A Delsarte–Yudin test of an eigenspace embedding of the block graph of a Steiner system S(2, 5, 41) as a ground state of 1/(r² + 1) on S⁴⁰

N = 82 classical particles lie on the unit sphere in ℝ⁴¹, and r is the chord between two. The energy E sums 1/(r² + 1) over all 3321 pairs, and E₀ is its minimum. The candidate is the vertices of the block graph of a Steiner system S(2, 5, 41), which is distance-regular with intersection array {45, 20; 1, 25}, projected on the eigenspace −5 of its adjacency matrix and normalized.

Bounds are rounded outwards (lower ones down, upper ones up). Unlike other decimals, differences from a bound (also as percentages) use its printed value.

A vertex has 45, 36 others at graph distances 1, 2. The eigenvalue equation for the inner products t_i at distance i reads 45t₁ = −5, 1 + 24t₁ + 20t₂ = −5t₁, so they are −1/9, 1/9. Their squares sum to 2 over all vertices, which confirms the dimension 82/2 = 41.

With t = x·y = 1 − r²/2, a pair has f(t) = 1/(3 − 2t). The zonal polynomials of S⁴⁰ are P₁ = t, P₂ = (41t² − 1)/40, P₃ = (43t³ − 3t)/40, … Decimals are calculated from unrounded values, and then rounded.
t | partners n | f | P₂ | P₃
−1/9 | 45 | 9/29 | −1/81 | 5/729
1/9 | 36 | 9/25 | −1/81 | −5/729
So E/N = ½ Σ n f = 19521/1450. The candidate's structure factors S_k = 1 + Σ n P_k are S₁ = 0, S₂ = 0, S₃ = 86/81, so it's a 2-design. Any configuration's S_k are sums of squares, and for h = Σ c_k P_k,
2E/N = 82c₀ − h(1) + Σ n (f − h) + Σ_(k≥1) c_k S_k.
A bound needs h ≤ f and c₁, c₂, … ≥ 0.

Interpolating f at its own −1/9, −1/9, 1/9, 1/9 gives Newton coefficients 9/29, 162/841, 2916/21025, 52488/525625, and h = 0.3369765 + (207198/904075) P₁ + 0.146134 P₂ + 0.09289141 P₃. It proves E₀/N ≥ 13.4134, and misses the candidate by (c₃S₃)/2 ≈ 0.049.

In an ideal 2-design, the 81 partners would have Σt = −1, Σt² = 1. Radau quadrature puts them at −1 and the root of t, with weights 1, 80. The divided differences of f at −1, 0, 0 are
order 0: 1/5, 1/3, 1/3
order 1: 2/15, 2/9
order 2: 4/45
Newton's products expand as
t + 1 = 1 + P₁
(t + 1)t = 1/41 + P₁ + (40/41) P₂
So h = 619/1845 + (2/9) P₁ + (32/369) P₂. The slack f − h = (4/45)(t + 1)t²/(3/2 − t) is nonnegative on [−1, 1). Hence E₀/N ≥ (82c₀ − h(1))/2 = (82 × 619/1845 − 29/45)/2, and
13.4333 ≤ E₀/N ≤ 13.4628.

These bounds differ by 0.0295, which is 16% of the 0.188 saved over random positions. Of the slack, 46.3% comes from t = −1/9 and 53.7% from t = 1/9. The candidate is not a ground state: numerical descent reaches a verified E/N ≤ 13.4334, which is below the candidate's E/N by 0.0294, or over 99% of the gap. So 13.4333 ≤ E₀/N ≤ 13.4334.

Lower degrees give 13.389 (degree 1, contacts at −0.012).